Raising a lower bound with dressed operators: two O–O σ bonds of trioxidane with its O1–O2 and O2–O3 bonds stretched to 1.55 Å

Trioxidane (H₂O₃, SMILES OOO, with its heavy atoms numbered from the left), with its O1–O2 and O2–O3 bonds stretched from 1.39 to 1.55 Å. We keep 4 electrons in 4 atom-centred combinations of RHF/6-31G orbitals, and freeze the other 22. They are 1 = p(O1→O2), 2 = sp(O2→O1), 3 = sp(O2→O3), 4 = p(O3→O2).

Let a_p and b_p remove an up and a down electron from orbital p, and E_pq = a_p†a_q + b_p†b_q. Then H = Σ h_pq E_pq + ½ Σ (pq|rs) (E_pq E_rs − δ_qr E_ps) is defined by these rounded integrals, with h_pq = h_qp and (pq|rs) = (qp|rs) = (rs|pq). Any others are set to zero. That can drop small repulsion integrals, apart from their mean field, which we add to h. With that and the rounding, this H is only a model of the active space. Energies are in millihartree.
h11 = −1735, h22 = −2301, h33 = −2301, h44 = −1735, h12 = −268, h13 = −23, h14 = −14, h23 = −123, h24 = −23, h34 = −268
(11|11) = 875, (11|22) = 431, (11|33) = 359, (11|44) = 235, (22|22) = 906, (22|33) = 785, (22|44) = 359, (33|33) = 906, (33|44) = 431, (44|44) = 875
(12|12) = 9, (23|23) = 62, (34|34) = 9
(11|12) = −2, (11|13) = −4, (11|14) = −3, (11|23) = 10, (11|24) = 7, (11|34) = −3, (22|13) = 5, (22|23) = 14, (22|24) = 8, (22|34) = −11, (33|12) = −11, (33|13) = 8, (33|23) = 14, (33|24) = 5, (44|12) = −3, (44|13) = 7, (44|14) = −3, (44|23) = 10, (44|24) = −4, (44|34) = −2
(12|23) = 4, (23|34) = 4

E₀ is the lowest energy of this finite-basis H for 4 electrons with total spin 0. ⟨H⟩ is linear in the moments γ_pq = ⟨E_pq⟩ and Γ(pq|rs) = ⟨E_pq E_rs⟩ − δ_qr γ_ps, the spin-free one- and two-electron reduced density matrices (RDMs). As H is real, we can take the state to be real, with γ_pq = γ_qp and Γ(pq|rs) = Γ(rs|pq) = Γ(qp|sr). Minimizing ⟨H⟩ over all values of the moments that meet a chosen set of necessary conditions is a semidefinite program, and gives a lower bound (the variational 2-RDM method, or bootstrap).

Our operators are the excitations E_pq, the triplet excitations M_pq = √6 b_p†a_q, the singlet pairs S_pq = b_q a_p + b_p a_q, the triplet pairs T_pq = √6 a_q a_p, the hole pairs S† and T†, and c_p = √2 a_p and c†. The square roots only clear fractions. Averaging a state over all directions of its spin leaves γ and Γ unchanged, so we always do so, for trial states too. Then γ and Γ determine the averages of our operators' products, through ⟨a_p†a_q⟩ = γ_pq/2, ⟨a_p†b_r†b_s a_q⟩ = [2Γ(pq|rs) + Γ(ps|rq)]/6 and ⟨a_p†a_r†a_s a_q⟩ = [Γ(pq|rs) − Γ(ps|rq)]/6, and the same with a and b exchanged.

The N-representability conditions that we impose are:
- Sum rules, two for the number of electrons and one for the total spin: Σ γ_pp = 4, Σ_r Γ(pq|rr) = 3γ_pq and Σ_r Γ(pr|rq) = 0.
- The square O†O has ⟨O†O⟩ ≥ 0 for every real combination O of the operators in a chosen basis, so that their moment matrix ⟨A†B⟩ is positive semidefinite. It has a block for each type of operator, and the constant 1 counts as type E. Complete blocks give the P (S, T), Q (S†, T†) and G (E, M) conditions.

For a cubic operator O, the three-body terms cancel in the anticommutator {O†, O} = O†O + OO†, which we take as its square. So ⟨{O†, O}⟩ ≥ 0 is one more condition on the same moments (Erdahl). Cubic operators in the basis get blocks of their own, with entries ⟨{A†, B}⟩. The blocks Ec and Ma hold the products E_pq c_r (spin 1/2) and M_pq a_r (spin 3/2), and if complete they give the T2 condition. Sc and Ta hold S_pq c_r (spin 1/2) and T_pq a_r (spin 3/2), and give T1. Not all are independent, as S_pq c_r + S_qr c_p + S_rp c_q = 0.

This H is small enough to diagonalize, so we do that first. To make a trial state, we take the main kets of the exact lowest state, and optimize and round their amplitudes. This trial state, which we don't normalize, gives an upper bound. In its kets, pq creates the singlet pair a_p†b_q† + a_q†b_p†, and pp creates a_p†b_p†.
ψ = 500|12 34⟩ + 344|12 33⟩ + 344|22 34⟩ + 314|11 34⟩ + 314|12 44⟩ + 264|11 33⟩ + 264|22 44⟩ + 208|22 33⟩ + 171|11 44⟩ − 51|14 22⟩ − 51|14 33⟩ − 33|13 22⟩ − 33|24 33⟩ + 27|14 23⟩ + 23|11 24⟩ + 23|13 44⟩ + 16|11 23⟩ + 16|23 44⟩ − 10|11 22⟩ − 10|33 44⟩
Its energy is U ≈ −6260.081, and its correlation energy, counted from the determinant of its most occupied natural orbitals, is 95. The orbitals hold 0.97, 1.03, 1.03 and 0.97 electrons. By the gap we mean U minus the lower bound, and by a gain or loss a rise or fall of the lower bound. We also use E₀ to judge our progress and decide when to stop.

We start with every linear and quadratic operator in the basis. The bound is then −6262.240.

The solver's cost grows with the size of the moment matrix, so here we add dressed operators: fixed combinations of up to 4 terms, each of which takes only one row. To find candidates, we take the matrix that each cubic block would have if it were complete, as 1 − θ times its value at the minimizer plus θ times its value in ψ. We search it for small submatrices with a negative eigenvalue, and round the lowest eigenvectors of the most promising. There are three ways to use each: imposing only its own square, adding it to the basis as one operator, so that it can mix with the others in its block, and adding each of its terms separately. Each way includes the one before. At each step we try each candidate as one operator, and keep the one that gains most. Afterwards we compare the three ways for the winner and a random sample of the others. Choices are made before rounding, and ties or very near ties are broken arbitrarily. Gains, losses and computed bounds follow from the rounded gaps, so a very small gain or loss shows as zero. Moments, matrix entries, weights and other diagnostics are each rounded from unrounded values, so they can disagree in the last digits, or show as zero when small. Numbers are computed in floating point unless they are called proved. Proved bounds are rounded outwards, and the windows between them come from the printed numbers, as do percentages. By the minimizer we mean the optimal moments, taken near their analytic centre if they aren't unique.

The dual solution is a certificate: it writes ⟨H⟩ as the bound plus nonnegative terms, such as weighted squares. A term's slack is its value in ψ, so the slacks add up to the gap and show where the bound, or ψ, falls short. In a tight certificate, an operator's square can therefore have a large weight only if the operator nearly annihilates ψ. A certificate's split into squares isn't unique, so squares that we quote in different places can come from different splits. If a square averages to −v at the minimizer, forcing it up to zero should raise the bound by about kv²/2, where k is its stiffness. A new operator often gains more than that, since it allows other squares too. One extra solve gives the stiffness of every square: 1/k = gᵀ(∇²Φ)⁻¹g, where g is the gradient of that average with respect to the independent moments, and Φ = −μ Σ log det is the interior-point solver's barrier, summed over the blocks and scalar inequalities, at the central path's point with μ = gap/200.

Step 1. The gap is 2.159. We try 11 candidates, and show 5.
The off-diagonal moments that lower the minimizer's energy most, relative to ψ, are Γ(23|32) = −0.560 (−0.544 in ψ; coefficient 62 in ⟨H⟩, counting every term with this moment), Γ(23|23) = −0.009 (0.000 in ψ; coefficient 62 in ⟨H⟩), Γ(11|23) = 0.079 (0.085 in ψ; coefficient 20 in ⟨H⟩) and Γ(23|44) = 0.079 (0.085 in ψ; coefficient 20 in ⟨H⟩).
The minimizer has Γ(23|32) = −0.560 (−0.544 in ψ; coefficient 62 in ⟨H⟩). For A = E32c1, B = E31c2, C = E41c1 and D = E34c1,
⟨{A†, A}⟩ = 2γ33 + Γ(11|22) − Γ(11|33) + 2Γ(23|32) = 0.5801
⟨{A†, B}⟩ = −γ33 + Γ(12|21) − Γ(13|31) − Γ(23|32) = 0.6687, ⟨{B†, B}⟩ = 2γ33 + Γ(11|22) + 2Γ(13|31) − Γ(22|33) = 0.809
⟨{A†, C}⟩ = Γ(14|32) = −0.4452, ⟨{B†, C}⟩ = −Γ(12|34) − Γ(14|32) = −0.500, ⟨{C†, C}⟩ = γ44 + Γ(11|11) − Γ(11|44) = 0.356
⟨{A†, D}⟩ = Γ(11|24) + 2Γ(23|34) = 0.171, ⟨{B†, D}⟩ = Γ(12|41) − Γ(23|34) = −0.169, ⟨{C†, D}⟩ = Γ(14|34) = −0.027, ⟨{D†, D}⟩ = 2γ33 − Γ(11|33) + Γ(11|44) + 2Γ(34|43) = 3.27
So O = A − 0.6B + 0.4C − 0.1D has ⟨{O†, O}⟩ = −0.010, against 0.016 in ψ.
θ | O | ⟨{O†, O}⟩ | in ψ | k | kv²/2 | gain from its square | as one operator | as separate terms
0 | E32c1 − 0.6 E31c2 + 0.4 E41c1 − 0.1 E34c1 | −0.010 | 0.016 | 1100 | 0.055 | 0.097 | 0.097 | 0.123
0 | M33a4 + 0.3 M21a3 − 0.3 M22a4 | −0.010 | 0.012 | 1100 | 0.055 | 0.101 | 0.101 | 0.180
0.7 | M33a4 − 0.6 M11a2 − 0.1 M22a4 + 0.05 M41a3 | −0.014 | 0.0004 | 4900 | 0.48 | 0.709 | 0.709 | 0.752
0 | S23c1 − 0.6 S13c2 + 0.2 S22c4 + 0.1 S13c4 | −0.023 | 0.0014 | 1400 | 0.37 | 0.574 | 0.574 | 0.709
0 | S23c1 − 0.8 S13c2 + 0.1 S13c4 | −0.018 | 0.0093 | 1400 | 0.23 | 0.251 | 0.251 | 0.539
We keep M33a4 − 0.6 M11a2 − 0.1 M22a4 + 0.05 M41a3. To see why M11a2 and M22a4 go together, note that M11a2|13 22⟩ = M22a4|12 34⟩. These kets have amplitudes −33 and 500 in ψ, so they cancel in M11a2 + 0.066 M22a4. Its square averages to 0.010 in ψ, against 0.024 for M11a2 alone.

Step 2. The gap is 1.450. We try 11 candidates, and show 4.
Off the diagonal, the energy is lowered most by Γ(23|23) = −0.010 (0.000 in ψ; coefficient 62 in ⟨H⟩), γ23 = 0.0898 (0.0887 in ψ; coefficient −246 in ⟨H⟩) and γ24 = 0.006 (0.000 in ψ; coefficient −46 in ⟨H⟩).
The minimizer has Γ(11|33) = 1.039 (1.031 in ψ) and Γ(14|41) = −0.475 (−0.486 in ψ; coefficient 0 in ⟨H⟩). For A = M13a4, B = M31a2, C = M12a3 and D = M42a4,
⟨{A†, A}⟩ = 3γ11 − 2Γ(11|33) − 2Γ(11|44) − Γ(13|31) − Γ(14|41) + Γ(33|44) − Γ(34|43) = 0.0068
⟨{A†, B}⟩ = 0, ⟨{B†, B}⟩ = 3γ33 + Γ(11|22) − 2Γ(11|33) − Γ(12|21) − Γ(13|31) − 2Γ(22|33) − Γ(23|32) = 0.019
⟨{A†, C}⟩ = 2Γ(11|24) + Γ(12|41) + Γ(23|34) − Γ(24|33) = 0.065, ⟨{B†, C}⟩ = 3Γ(13|13) = −0.032, ⟨{C†, C}⟩ = 3γ11 − 2Γ(11|22) − 2Γ(11|33) − Γ(12|21) − Γ(13|31) + Γ(22|33) − Γ(23|32) = 0.83
⟨{A†, D}⟩ = −Γ(13|24) − 2Γ(14|23) = −0.070, ⟨{B†, D}⟩ = Γ(13|44) + 2Γ(14|43) = −0.180, ⟨{C†, D}⟩ = −Γ(13|44) − 2Γ(14|43) = 0.18, ⟨{D†, D}⟩ = 3γ44 − Γ(22|44) − 2Γ(24|42) − 3Γ(44|44) = 1.98
So O = A + 0.7B − 0.1C + 0.1D has ⟨{O†, O}⟩ = −0.0071, against 0.0023 in ψ.
θ | O | ⟨{O†, O}⟩ | in ψ | k | kv²/2 | gain from its square | as one operator | as separate terms
0 | M31a2 − 0.3 M12a3 − 0.3 M21a3 − 0.2 M31a4 | −0.0063 | 0.00093 | 6400 | 0.13 | 0.113 | 0.128 | 0.221
0 | M13a4 + 0.7 M31a2 − 0.1 M12a3 + 0.1 M42a4 | −0.0071 | 0.0023 | 7400 | 0.19 | 0.206 | 0.211 | 0.302
0.7 | S11c2 + 0.33 S23c1 − 0.2 S13c2 | −0.0057 | 0.0012 | 6800 | 0.11 | 0.131 | 0.131 | 0.133
0 | S14c2 − 0.8 S24c1 − 0.6 S22c1 + 0.2 S44c1 | −0.014 | 0.0017 | 680 | 0.067 | 0.060 | 0.060 | 0.082
We keep M13a4 + 0.7 M31a2 − 0.1 M12a3 + 0.1 M42a4. Note that (M31a2)†|24 33⟩ = (M42a4)†|12 34⟩. These kets have amplitudes −33 and 500 in ψ, so they cancel in the adjoint of M31a2 + 0.066 M42a4. Its square averages to 0.0059 in ψ, against 0.021 for M31a2 alone.

Step 3. The gap is 1.239. We try 8 candidates, and show 6.
Terms with most slack, taking at most one from each block: the square of E33 + 0.71 E22 − 0.48 E34 − 1.27 + … with weight 243 has 0.39; the square of M13a4 + 0.7 M31a2 − 0.1 M12a3 + 0.1 M42a4 + … with weight 51 has 0.12.
The minimizer has Γ(11|33) = 1.039 (1.031 in ψ) and Γ(14|41) = −0.478 (−0.486 in ψ; coefficient 0 in ⟨H⟩). For A = M13a4, B = M31a4, C = M41a3 and D = M22a4,
⟨{A†, A}⟩ = 3γ11 − 2Γ(11|33) − 2Γ(11|44) − Γ(13|31) − Γ(14|41) + Γ(33|44) − Γ(34|43) = 0.0051
⟨{A†, B}⟩ = −3Γ(13|13) = 0.0143, ⟨{B†, B}⟩ = 3γ33 − 2Γ(11|33) + Γ(11|44) − Γ(13|31) − Γ(14|41) − 2Γ(33|44) − Γ(34|43) = 0.832
⟨{A†, C}⟩ = 3Γ(14|14) = −0.0263, ⟨{B†, C}⟩ = −3Γ(34|34) = −0.923, ⟨{C†, C}⟩ = 3γ44 + Γ(11|33) − 2Γ(11|44) − Γ(13|31) − Γ(14|41) − 2Γ(33|44) − Γ(34|43) = 1.064
⟨{A†, D}⟩ = −2Γ(12|23) − Γ(13|22) = −0.100, ⟨{B†, D}⟩ = −2Γ(12|23) − Γ(13|22) = −0.100, ⟨{C†, D}⟩ = 0, ⟨{D†, D}⟩ = 3γ22 − 3Γ(22|22) − Γ(22|44) − 2Γ(24|42) = 1.97
So O = A + 0.4B + 0.34C + 0.07D has ⟨{O†, O}⟩ = −0.0062, against 0.0035 in ψ.
θ | O | ⟨{O†, O}⟩ | in ψ | k | kv²/2 | gain from its square | as one operator | as separate terms
0 | M13a4 + 0.4 M31a4 + 0.34 M41a3 + 0.07 M22a4 | −0.0062 | 0.0035 | 2400 | 0.046 | 0.032 | 0.123 | 0.243
0.7 | M13a4 + 0.21 M31a4 + 0.2 M41a3 + 0.07 M22a4 | −0.0050 | 0.00058 | 7300 | 0.091 | 0.053 | 0.119 | 0.243
0 | M11a2 + 0.4 M31a4 + 0.4 M41a3 + 0.16 M21a3 | −0.0054 | 0.0019 | 4400 | 0.064 | 0.044 | 0.120 | 0.221
0.7 | S22c1 + 0.3 S33c1 − 0.3 S44c1 + 0.2 S22c3 | −0.010 | 0.0012 | 2100 | 0.11 | 0.071 | 0.071 | 0.075
0 | S33c4 − 0.4 S11c4 + 0.4 S22c4 + 0.2 S33c2 | −0.011 | 0.0034 | 1600 | 0.10 | 0.070 | 0.070 | 0.101
0 | S11c2 − 0.4 S33c2 + 0.34 S44c2 + 0.14 S23c1 | −0.0090 | 0.0046 | 1400 | 0.057 | 0.036 | 0.036 | 0.072
We keep M13a4 + 0.4 M31a4 + 0.34 M41a3 + 0.07 M22a4. Note that M13a4|24 33⟩ = M22a4|12 34⟩. These kets have amplitudes −33 and 500 in ψ, so they cancel in M13a4 + 0.066 M22a4. Its square averages to 0.0010 in ψ, against 0.0068 for M13a4 alone.

Step 4. The gap is 1.116. We try 7 candidates, and show 5.
The minimizer has Γ(11|33) = 1.037 (1.031 in ψ) and Γ(12|14) = −0.020 (−0.025 in ψ; coefficient 0 in ⟨H⟩). For A = M13a4, B = M11a2, C = M21a3 and D = M22a4,
⟨{A†, A}⟩ = 3γ11 − 2Γ(11|33) − 2Γ(11|44) − Γ(13|31) − Γ(14|41) + Γ(33|44) − Γ(34|43) = 0.0048
⟨{A†, B}⟩ = Γ(13|24) − Γ(14|23) = 0.0102, ⟨{B†, B}⟩ = 3γ11 − 3Γ(11|11) − Γ(11|22) − 2Γ(12|21) = 0.0215
⟨{A†, C}⟩ = 3Γ(12|14) = −0.0614, ⟨{B†, C}⟩ = −3Γ(12|32) = −0.1315, ⟨{C†, C}⟩ = 3γ22 − 2Γ(11|22) + Γ(11|33) − Γ(12|21) − Γ(13|31) − 2Γ(22|33) − Γ(23|32) = 1.073
⟨{A†, D}⟩ = −2Γ(12|23) − Γ(13|22) = −0.0928, ⟨{B†, D}⟩ = Γ(11|24) + 2Γ(12|41) = −0.158, ⟨{C†, D}⟩ = Γ(12|34) − Γ(14|32) = 1.387, ⟨{D†, D}⟩ = 3γ22 − 3Γ(22|22) − Γ(22|44) − 2Γ(24|42) = 1.95
So O = A − 0.6B − 0.2C + 0.13D has ⟨{O†, O}⟩ = −0.0024, against 0.0011 in ψ.
θ | O | ⟨{O†, O}⟩ | in ψ | k | kv²/2 | gain from its square | as one operator | as separate terms
0.7 | M13a4 + 0.3 M31a2 + 0.05 M22a4 − 0.04 M32a3 | −0.00088 | 0.00018 | 93000 | 0.036 | 0.042 | 0.084 | 0.131
0 | M13a4 − 0.6 M11a2 − 0.2 M21a3 + 0.13 M22a4 | −0.0024 | 0.0011 | 13000 | 0.037 | 0.055 | 0.091 | 0.219
0 | M12a4 + 0.7 M21a4 + 0.3 M22a3 + 0.05 M31a3 | −0.0020 | 0.0058 | 3500 | 0.007 | 0.009 | 0.027 | 0.060
0 | S33c4 − 0.3 S11c4 + 0.3 S22c4 + 0.2 S33c2 | −0.0038 | 0.0012 | 3100 | 0.022 | 0.022 | 0.022 | 0.033
0.7 | S11c2 + 0.3 S33c4 + 0.09 S23c1 − 0.07 S13c4 | −0.0013 | 0.00032 | 47000 | 0.040 | 0.048 | 0.048 | 0.053
We keep M13a4 − 0.6 M11a2 − 0.2 M21a3 + 0.13 M22a4. Note that M11a2|14 22⟩ = M21a3|11 34⟩. These kets have amplitudes −51 and 314 in ψ, so they cancel in M11a2 + 0.16 M21a3. Its square averages to 0.0060 in ψ, against 0.024 for M11a2 alone.

Step 5. The gap is 1.025. We try 6 candidates, and show 5.
Off the diagonal, the energy is lowered most by γ14 = −0.069 (−0.076 in ψ; coefficient −28 in ⟨H⟩), Γ(23|44) = 0.076 (0.085 in ψ; coefficient 20 in ⟨H⟩), γ24 = 0.0036 (0.0004 in ψ; coefficient −46 in ⟨H⟩) and Γ(11|23) = 0.078 (0.085 in ψ; coefficient 20 in ⟨H⟩).
The minimizer has Γ(11|13) = 0.0040 (0.0026 in ψ; coefficient −8 in ⟨H⟩) and γ13 = −0.0008 (0.0004 in ψ; coefficient −46 in ⟨H⟩). For A = M11a2, B = M31a2, C = M12a3 and D = M42a4,
⟨{A†, A}⟩ = 3γ11 − 3Γ(11|11) − Γ(11|22) − 2Γ(12|21) = 0.0220
⟨{A†, B}⟩ = 3γ13 − 3Γ(11|13) − Γ(12|23) − 2Γ(13|22) = 0.0026, ⟨{B†, B}⟩ = 3γ33 + Γ(11|22) − 2Γ(11|33) − Γ(12|21) − Γ(13|31) − 2Γ(22|33) − Γ(23|32) = 0.0179
⟨{A†, C}⟩ = 3Γ(11|13) + Γ(12|23) − Γ(13|22) = 0.1223, ⟨{B†, C}⟩ = 3Γ(13|13) = −0.013, ⟨{C†, C}⟩ = 3γ11 − 2Γ(11|22) − 2Γ(11|33) − Γ(12|21) − Γ(13|31) + Γ(22|33) − Γ(23|32) = 0.836
⟨{A†, D}⟩ = Γ(11|44) + 2Γ(14|41) = −0.064, ⟨{B†, D}⟩ = Γ(13|44) + 2Γ(14|43) = −0.170, ⟨{C†, D}⟩ = −Γ(13|44) − 2Γ(14|43) = 0.170, ⟨{D†, D}⟩ = 3γ44 − Γ(22|44) − 2Γ(24|42) − 3Γ(44|44) = 1.96
So O = A + 0.6B − 0.16C + 0.1D has ⟨{O†, O}⟩ = −0.0027, against 0.00061 in ψ.
θ | O | ⟨{O†, O}⟩ | in ψ | k | kv²/2 | gain from its square | as one operator | as separate terms
0 | M41a3 + 0.7 M21a2 + 0.7 M31a4 − 0.3 M42a4 | −0.0046 | 0.0075 | 450 | 0.005 | 0.003 | 0.038 | 0.118
0 | M11a2 + 0.6 M31a2 − 0.16 M12a3 + 0.1 M42a4 | −0.0027 | 0.00061 | 8800 | 0.032 | 0.034 | 0.057 | 0.115
0 | S22c1 + 0.3 S33c1 − 0.3 S44c1 + 0.2 S22c3 | −0.0053 | 0.0012 | 2200 | 0.031 | 0.026 | 0.026 | 0.038
0 | S22c4 − 0.75 S11c4 + 0.5 S13c2 + 0.16 S33c2 | −0.0040 | 0.0073 | 1300 | 0.010 | 0.011 | 0.011 | 0.012
0 | S44c2 − 0.7 S33c2 − 0.3 S34c1 − 0.1 S24c3 | −0.0022 | 0.0070 | 3700 | 0.009 | 0.009 | 0.009 | 0.015
We keep M11a2 + 0.6 M31a2 − 0.16 M12a3 + 0.1 M42a4. Note that M11a2|14 22⟩ = −M12a3|22 34⟩. These kets have amplitudes −51 and 344 in ψ, so they cancel in M11a2 − 0.15 M12a3. Its square averages to 0.0058 in ψ, against 0.024 for M11a2 alone.

Step 6. The gap is 0.968. We try 8 candidates, and show 4.
Slack in each block or other part of the certificate, leaving out any that rounds to zero: E 0.76, M 0.03, S 0.03, S† 0.02, T 0.01, T† 0.01, Ma 0.11.
The minimizer has Γ(11|23) = 0.078 (0.085 in ψ; coefficient 20 in ⟨H⟩) and Γ(12|34) = 0.941 (0.928 in ψ; coefficient 0 in ⟨H⟩). For A = S11c3, B = S11c2, C = S22c3 and D = S12c4,
⟨{A†, A}⟩ = 8 − 8γ11 − 4γ33 + 4Γ(11|11) + 4Γ(11|33) = 1.4094
⟨{A†, B}⟩ = −4γ23 + 4Γ(11|23) = −0.0148, ⟨{B†, B}⟩ = 8 − 8γ11 − 4γ22 + 4Γ(11|11) + 4Γ(11|22) = 0.006
⟨{A†, C}⟩ = 4Γ(12|12) = 1.2310, ⟨{B†, C}⟩ = −4Γ(12|13) = −0.0028, ⟨{C†, C}⟩ = 8 − 8γ22 − 4γ33 + 4Γ(22|22) + 4Γ(22|33) = 1.117
⟨{A†, D}⟩ = 2Γ(12|34) = 1.882, ⟨{B†, D}⟩ = 2γ14 − 2Γ(11|14) + 2Γ(12|24) = −0.014, ⟨{C†, D}⟩ = 2Γ(12|43) = 1.554, ⟨{D†, D}⟩ = 4 − 2γ11 − 2γ22 − 2γ44 + 2Γ(11|22) + Γ(11|44) + 2Γ(12|21) + Γ(22|44) = 2.712
So O = A + 0.8B − 0.7C − 0.3D has ⟨{O†, O}⟩ = −0.0091, against 0.0073 in ψ.
θ | O | ⟨{O†, O}⟩ | in ψ | k | kv²/2 | gain from its square | as one operator | as separate terms
0.7 | M13a4 + 0.24 M31a2 + 0.05 M22a4 − 0.034 M32a3 | −0.00070 | 0.00016 | 120000 | 0.029 | 0.030 | 0.079 | 0.162
0 | S33c4 − 0.3 S11c4 + 0.3 S22c4 + 0.2 S33c2 | −0.0023 | 0.0012 | 3500 | 0.009 | 0.007 | 0.007 | 0.014
0 | S11c2 − 0.2 S22c4 + 0.16 S11c4 | −0.0012 | 0.0021 | 7100 | 0.005 | 0.006 | 0.006 | 0.007
0 | S11c3 + 0.8 S11c2 − 0.7 S22c3 − 0.3 S12c4 | −0.0091 | 0.0073 | 350 | 0.014 | 0.014 | 0.014 | 0.018
We keep M13a4 + 0.24 M31a2 + 0.05 M22a4 − 0.034 M32a3.

Step 7. The gap is 0.889. We try 6 candidates, and show 4.
The minimizer has Γ(12|34) = 0.941 (0.928 in ψ; coefficient 0 in ⟨H⟩) and Γ(12|43) = 0.778 (0.784 in ψ; coefficient 0 in ⟨H⟩). For A = M12a4, B = M21a4, C = M11a3 and D = M11a4,
⟨{A†, A}⟩ = 3γ11 − 2Γ(11|22) − 2Γ(11|44) − Γ(12|21) − Γ(14|41) + Γ(22|44) − Γ(24|42) = 1.0564
⟨{A†, B}⟩ = −3Γ(12|12) = −0.9232, ⟨{B†, B}⟩ = 3γ22 − 2Γ(11|22) + Γ(11|44) − Γ(12|21) − Γ(14|41) − 2Γ(22|44) − Γ(24|42) = 0.8377
⟨{A†, C}⟩ = Γ(12|34) − Γ(14|32) = 1.3927, ⟨{B†, C}⟩ = −2Γ(12|43) − Γ(13|42) = −1.1508, ⟨{C†, C}⟩ = 3γ11 − 3Γ(11|11) − Γ(11|33) − 2Γ(13|31) = 1.970
⟨{A†, D}⟩ = −3Γ(11|12) + Γ(12|44) − Γ(14|42) = 0.020, ⟨{B†, D}⟩ = 3γ12 − 3Γ(11|12) − 2Γ(12|44) − Γ(14|42) = 0.100, ⟨{C†, D}⟩ = −Γ(11|34) − 2Γ(13|41) = 0.00, ⟨{D†, D}⟩ = 3γ11 − 3Γ(11|11) − Γ(11|44) − 2Γ(14|41) = 2.11
So O = A + 0.7B − 0.3C − 0.04D has ⟨{O†, O}⟩ = −0.0044, against 0.0029 in ψ.
θ | O | ⟨{O†, O}⟩ | in ψ | k | kv²/2 | gain from its square | as one operator | as separate terms
0 | M41a3 + 0.7 M31a4 + 0.6 M21a2 − 0.3 M42a4 | −0.0049 | 0.0068 | 430 | 0.005 | 0.003 | 0.046 | 0.138
0 | M12a4 + 0.7 M21a4 − 0.3 M11a3 − 0.04 M11a4 | −0.0044 | 0.0029 | 11000 | 0.11 | 0.114 | 0.140 | 0.205
0 | M12a4 + 0.7 M21a4 + 0.3 M22a3 − 0.05 M41a4 | −0.0024 | 0.0060 | 4300 | 0.012 | 0.012 | 0.037 | 0.096
0.7 | S44c3 + 0.46 S23c4 − 0.18 S24c3 + 0.1 S33c1 | −0.0018 | 0.00042 | 3100 | 0.005 | 0.008 | 0.008 | 0.010
We keep M12a4 + 0.7 M21a4 − 0.3 M11a3 − 0.04 M11a4.

Step 8. The gap is 0.749. We try 6 candidates, and show 4.
θ | O | ⟨{O†, O}⟩ | in ψ | k | kv²/2 | gain from its square | as one operator | as separate terms
0 | M21a2 − 0.6 M43a4 − 0.09 M31a3 + 0.05 M12a4 | −0.00063 | 0.00024 | 21000 | 0.004 | 0.005 | 0.039 | 0.165
0 | M23a4 + 0.55 M12a4 + 0.26 M21a4 + 0.14 M22a3 | −0.0013 | 0.0017 | 4400 | 0.004 | 0.004 | 0.030 | 0.118
0 | M13a4 + 0.06 M22a4 + 0.03 M21a4 | −0.00024 | 0.00093 | 39000 | 0.001 | 0.002 | 0.038 | 0.100
0 | M23a4 − 0.27 M42a3 − 0.26 M32a4 − 0.2 M21a4 | −0.00050 | 0.00065 | 8600 | 0.001 | 0.001 | 0.011 | 0.276
We keep M21a2 − 0.6 M43a4 − 0.09 M31a3 + 0.05 M12a4.

Step 9. The gap is 0.710. We try 7 candidates, and show 5.
Terms with most slack: the square of E33 − 0.64 E44 + 0.62 E22 − 0.97 + … with weight 202 has 0.30; the square of M12a4 + 0.7 M21a4 − 0.3 M11a3 + 0.25 M13a4 + … with weight 59 has 0.16.
Off the diagonal, the energy is lowered most by γ13 = 0.010 (0.000 in ψ; coefficient −46 in ⟨H⟩), γ23 = 0.0896 (0.0887 in ψ; coefficient −246 in ⟨H⟩) and Γ(11|24) = 0.013 (0.021 in ψ; coefficient 14 in ⟨H⟩).
θ | O | ⟨{O†, O}⟩ | in ψ | k | kv²/2 | gain from its square | as one operator | as separate terms
0 | M31a2 − 0.26 M12a3 − 0.25 M21a3 − 0.2 M31a4 | −0.0015 | 0.00062 | 13000 | 0.015 | 0.007 | 0.028 | 0.068
0.7 | M31a2 − 0.19 M12a3 − 0.19 M21a3 − 0.18 M31a4 | −0.0013 | 0.00030 | 22000 | 0.019 | 0.010 | 0.022 | 0.068
0 | M41a3 + 0.7 M31a4 − 0.4 M43a4 − 0.28 M42a4 | −0.00093 | 0.0041 | 8600 | 0.004 | 0.004 | 0.027 | 0.165
0 | S22c1 + 0.3 S33c1 − 0.3 S44c1 + 0.2 S22c3 | −0.0019 | 0.0012 | 4500 | 0.008 | 0.008 | 0.008 | 0.014
0 | S44c3 + 0.15 S33c2 + 0.14 S23c4 − 0.13 S44c2 | −0.00089 | 0.0012 | 17000 | 0.007 | 0.006 | 0.006 | 0.007
We keep M31a2 − 0.26 M12a3 − 0.25 M21a3 − 0.2 M31a4.

Step 10. The gap is 0.682. We try 7 candidates, and show 5.
θ | O | ⟨{O†, O}⟩ | in ψ | k | kv²/2 | gain from its square | as one operator | as separate terms
0 | M41a2 − 0.5 M21a2 + 0.14 M31a3 − 0.1 M32a4 | −0.0012 | 0.00050 | 14000 | 0.010 | 0.011 | 0.041 | 0.203
0 | M23a4 + 0.47 M12a4 + 0.2 M21a4 + 0.12 M22a3 | −0.00068 | 0.0012 | 21000 | 0.005 | 0.005 | 0.053 | 0.125
0.7 | S44c3 + 0.41 S23c4 − 0.16 S24c3 + 0.08 S33c1 | −0.0015 | 0.00035 | 15000 | 0.017 | 0.016 | 0.016 | 0.016
0 | S44c3 + 0.14 S33c2 + 0.13 S23c4 − 0.12 S44c2 | −0.00048 | 0.0011 | 26000 | 0.003 | 0.003 | 0.003 | 0.004
0 | S22c1 + 0.35 S11c3 + 0.16 S24c1 − 0.12 S22c3 | −0.00056 | 0.0015 | 16000 | 0.003 | 0.003 | 0.003 | 0.003
We keep M23a4 + 0.47 M12a4 + 0.2 M21a4 + 0.12 M22a3.

Step 11. The gap is 0.629. We try 5 candidates.
θ | O | ⟨{O†, O}⟩ | in ψ | k | kv²/2 | gain from its square | as one operator | as separate terms
0 | M41a2 + 0.25 M23a4 + 0.05 M31a3 − 0.035 M22a3 | −0.00025 | 0.00016 | 150000 | 0.005 | 0.005 | 0.036 | 0.166
0 | M41a3 + 0.72 M31a4 − 0.28 M42a4 − 0.04 M41a4 | −0.00032 | 0.0026 | 18000 | 0.001 | 0.001 | 0.078 | 0.288
0 | S44c3 − 0.08 S14c2 − 0.06 S34c2 − 0.04 S22c3 | −0.00030 | 0.00023 | 93000 | 0.004 | 0.004 | 0.004 | 0.005
0 | S44c2 − 0.77 S33c2 + 0.45 S13c4 + 0.14 S13c2 | −0.00039 | 0.0063 | 2800 | <0.001 | 0.000 | 0.000 | 0.000
0 | S33c1 − 0.77 S44c1 + 0.47 S24c3 + 0.15 S11c3 | −0.00023 | 0.0065 | 2800 | <0.001 | 0.000 | 0.000 | 0.000
We keep M41a3 + 0.72 M31a4 − 0.28 M42a4 − 0.04 M41a4.

Step 12. The gap is 0.551. We try 4 candidates.
θ | O | ⟨{O†, O}⟩ | in ψ | k | kv²/2 | gain from its square | as one operator | as separate terms
0 | M41a2 − 0.3 M21a2 + 0.12 M31a3 − 0.07 M32a4 | −0.00044 | 0.00027 | 57000 | 0.006 | 0.004 | 0.024 | 0.170
0 | S44c3 + 0.37 S23c4 − 0.13 S24c3 + 0.07 S33c1 | −0.00060 | 0.00035 | 31000 | 0.006 | 0.005 | 0.005 | 0.005
0 | S44c2 − 0.74 S33c2 + 0.54 S14c3 + 0.06 S33c1 | −0.00090 | 0.0032 | 18000 | 0.007 | 0.007 | 0.007 | 0.007
0 | S11c3 − 0.74 S22c3 + 0.54 S14c2 + 0.07 S22c4 | −0.00066 | 0.0034 | 15000 | 0.003 | 0.003 | 0.003 | 0.004
We keep M41a2 − 0.3 M21a2 + 0.12 M31a3 − 0.07 M32a4.

Step 13. The gap is 0.527. We try 2 candidates.
Slack by part: E 0.24, M 0.04, S 0.04, S† 0.03, Ma 0.18.
θ | O | ⟨{O†, O}⟩ | in ψ | k | kv²/2 | gain from its square | as one operator | as separate terms
0 | M31a2 − 0.15 M31a4 + 0.07 M21a3 − 0.07 M22a4 | −0.000079 | 0.000068 | 93000 | <0.001 | 0.000 | 0.031 | 0.199
0 | S44c2 − 0.74 S33c2 + 0.54 S14c3 + 0.06 S33c1 | −0.00093 | 0.0032 | 19000 | 0.008 | 0.008 | 0.008 | 0.009
We keep M31a2 − 0.15 M31a4 + 0.07 M21a3 − 0.07 M22a4.

With 13 dressed operators, the bound is −6260.577 and the gap is 0.496. We stop here, because our limited search finds no candidate that gains much, though a wider one might. The operators' squares alone would leave a gap of 0.882, and their separate terms (23 operators) would leave 0.229.
For comparison, a greedy search with up to 13 plain operators picks these, with the gap after each: M21a3, M22a4, M33a4 and M42a4 → 1.471; M13a4 → 1.292; M31a4 → 1.138; M11a2 → 0.978; M12a3 → 0.850; M11a3 → 0.605; M41a3 → 0.523; M41a4 → 0.372; M31a2 → 0.335; M12a4 → 0.298.

Completing every cubic block would leave a gap of 0.040.

The sum-of-squares certificate for the conditions that we chose, rounded to rational numbers and verified in exact arithmetic, proves E₀ ≥ −6260.578. These are some of its main squares:
weight | operator | slack
309 | E33 + 0.8 E22 − 0.29 E34 − 1.92 + … | 0.21
82 | S12 − 0.74 S11 − 0.73 S22 + 0.3 S23 + … | 0.03
76 | S34 − 0.77 S44 − 0.71 S33 + 0.22 S23 + … | 0.01
55 | S12† + 0.79 S22† + 0.68 S11† + 0.34 S23† + … | 0.02
53 | S34† + 0.78 S33† + 0.7 S44† + 0.21 S23† + … | 0.01
4.3 | M21 + 0.77 M34 + 0.75 M11 + 0.65 M44 + … | 0.04
The operator S12 − S22 takes an electron from the antibonding combination of p(O1→O2) and sp(O2→O1), φ1 − φ2 (where φ_p is orbital p), which holds only 0.08 electrons. So its square averages to only 0.13 in ψ, against 1.4 for S12 alone.

With the trial state, we have proved −6260.578 ≤ E₀ ≤ −6260.081, a window of 0.497, or 0.52% of ψ's correlation energy. Our earlier diagonalization gave E₀ ≈ −6260.083, so the lower bound is off by 0.495 and the upper by 0.002.